Saturation field of competing exchange on the triangle-decorated Union Jack lattice, J = (1, 1, −1, 0.6, 0.8)

Spins 1/2 sit on the infinite Union Jack lattice with an extra site joined to both ends of every bond. Its 2D cell has eight sites (A, B, C1, C2, D1 to D4), and A(1,0) is A shifted by (1,0) cells. Each cell's 18 bonds form five symmetry classes:
class 1, J₁ = 1: A–A(1,0), A–A(0,1) (original bonds, making a connected net)
class 2, J₂ = 1: A–C1, A–C1(−1,0), A–C2, A–C2(0,1) (making a connected net)
class 3, J₃ = −1: A–B, A–B(−1,0), A–B(0,1), A–B(−1,1) (original bonds, making a connected net)
class 4, J₄ = 0.6: A–D1, A–D2, A–D3, A–D4(−1,0) (making four-arm stars)
class 5, J₅ = 0.8: B–D1, B–D2(0,−1), B–D3(1,−1), B–D4 (making four-arm stars)
H = Σ J Sᵢ·Sⱼ − h Σ Sᶻᵢ counts each bond once, with ħ = 1. Bound h*, the least h at which the fully polarized state is a ground state.

Bounds are rounded outwards (lower ones down, upper ones up). Gaps come from the printed bounds.

Let p₁, p₂, p₃, p₄, p₅ average the singlet projector Π = 1/4 − S·S by class, and n average ν = 1/2 − Sᶻ. A cell's energy exceeds the polarized state's by −2p₁ − 4p₂ + 4p₃ − 2.4 p₄ − 3.2 p₅ + 8hn. Since 0 ≤ Πᵢⱼ ≤ νᵢ + νⱼ, and the antiferromagnetic couplings sum to 10.4 at A, 3.2 at B, 2 at C1 and 1.4 at D1, h* ≤ 10.4.

Give a magnon, or one flipped spin, the amplitudes u = 12, 0, 0, 0, −1, −1, −1, 1 on A, B, C1, C2, D1, D2, D3, D4, changing sign with each step along the first or second axis. A bond's Π is then (Δu)²/2, and by class Σ(Δu)² is 2 × 24² = 1152, 4 × 12² = 576, 4 × 12² = 576, 4 × 13² = 676 and 4 × 1² = 4. So h* ≥ (1152 + 576 − 576 + 0.6 × 676 + 0.8 × 4)/(2 × 148) = 1951/370 > 5.272.

This optimized state lies below the polarized one for h under its entry, by interval arithmetic.
state | h* ≥
one magnon, with Bloch phases (180°, 180°) per cell | 5.278
A search for compact bound states of two, three or four magnons found none that beats one magnon.

Spread the coefficients of −2p₁ − 4p₂ + 4p₃ − 2.4 p₄ − 3.2 p₅ + 8hn over a cluster to make an operator W, perhaps with added terms whose weights cancel over equivalent places. If W ≥ 0, then summing its symmetry copies shows that no state lies below the polarized one, so h* ≤ h. Here is one of 12 clusters tried with tuned weights, the best trade-off of bound and simplicity in its size range:
I, a class-3 bond with six of its 19 neighbours: A, B, A(1,0), A(0,−1), C1, C2, D4, D2(0,−1)
The table has the best h at which a search by Newton's method certified each, to 0.001, with the number of free weights in brackets.
cluster | sites | equal weights | tuned weights | added pair terms | added three-site terms | gap relative to 5.278 | seconds
I | 8 | 5.692 | 5.279 (3) | 5.279 (7) | 5.279 (13) | 0.019% | 0.5

At h = 5.28, number the sites of I from 1 to 8 and share out these weights evenly:
Π, class 1, total −2: −2 over 1–3, 1–4
Π, class 2, total −4: −2 over 1–5, 1–6; −2 over 3–5, 4–6
Π, class 3, total 4: 2.1 over 1–2; 1.9 over 2–3, 2–4
Π, class 4, total −2.4: −2.4 over 3–7, 4–8
Π, class 5, total −3.2: −3.2 over 2–7, 2–8
ν, A sites, total 5.28: 1.98 over 1; 3.3 over 3, 4
ν, B sites, total 5.28: 5.28 over 2
ν, C sites, total 10.56: 10.56 over 5, 6
ν, D sites, total 21.12: 21.12 over 7, 8
With 1 to 6 flipped spins, W's lowest levels are 0.00002, 0.57, 2.9, 5.3, 12, 18, and no other sector of flipped spins goes below the least of them. Interval Cholesky factorization proves W ≥ 0.00001 outside the polarized state, where it vanishes, so h* ≤ 5.28. The table's 5.279 comes from a separate certificate at that h, with the weights tuned to seven decimals.

The best upper bound is the table's entry for I with tuned weights, whose certificate isn't printed. So 5.278 ≤ h* ≤ 5.279. The two sides are only 0.001 apart.